Which solvable potential comes closest to a Gaussian shell?

In the continuum in three dimensions, H = −∇² + V(r) (ħ = 1, mass ½), with V(r) = −2e^(−(r − 1)²). With n radial nodes, bound the level (n = 0, ℓ = 0) by pointwise comparison with solvable potentials. Errors, in brackets, are relative to the binding energy.

Bounds are rounded outwards (lower ones down, upper ones up). Errors and the gap come from the printed numbers.

Let U be V plus the centrifugal term. If U − W ≥ c everywhere, min–max puts each level above c plus W's level, and U − W ≤ c puts it below. Each c is proved in interval arithmetic, for rounded parameters. Only some of the forms tried are listed. On each side the last is the best, leaving aside any that barely improves on a simpler one. Errors are measured from the middle of the node count's interval.

For n = 0, ℓ = 0, U = −2e^(−(r − 1)²), and a validated node count gives −0.5305 < E < −0.5304.
- The Pöschl–Teller form, W = α²s(s − 1)/sinh²(αr) − α²b(b + 1) sech²(αr), has the level −α²(b − s − 2n)² if b > s + 2n. With α = 0.55, s = 1 and b = 2.65: W = −2.92593125 sech²(0.55r) and U − W ≥ −0.0073, tightest at r ≈ 1.3 and ∞. Adding −(0.55·1.65)² ≈ −0.8236 gives E ≥ −0.831 (57%).
- The Kratzer form, W = s(s − 1)/r² − b/r, has the level −b²/(2n + 2s)². With s = 2.52 and b = 8.3: W = 3.8304/r² − 8.3/r and U − W ≤ 2.5158, tightest at r ≈ 0.89 and 2.3. Adding −(8.3/5.04)² ≈ −2.7120 gives E ≤ −0.196 (63%).
- The pseudoharmonic form, W = s(s − 1)/r² + b²r², has the level b(4n + 2s + 1). With s = 1.21 and b = 0.665: W = 0.2541/r² + 0.442225r² and U − W ≤ −2.5565, tightest at r ≈ 0.65 and 1.9. Adding 0.665·3.42 ≈ 2.2743 gives E ≤ −0.282 (47%).
- Pöschl–Teller, with α = 0.46, s = 1.37 and b = 4.19: W = 0.10726004/sinh²(0.46r) − 4.60147476 sech²(0.46r) and U − W ≤ 1.353, tightest at r ≈ 0.78 and 2.1. Adding −(0.46·2.82)² ≈ −1.6827 gives E ≤ −0.329 (38%).
The gap is 95%. This is how far the two best curves lie from U:
r | 0.45 | 0.91 | 1.6 | 2.5 | 3.9
probability inside r | 2% | 15% | 52% | 85% | 98%
Pöschl–Teller, below | 1.283 | 0.323 | 0.078 | 0.457 | 0.163
Pöschl–Teller, above | 0.889 | 0.034 | 0.120 | 0.093 | 0.884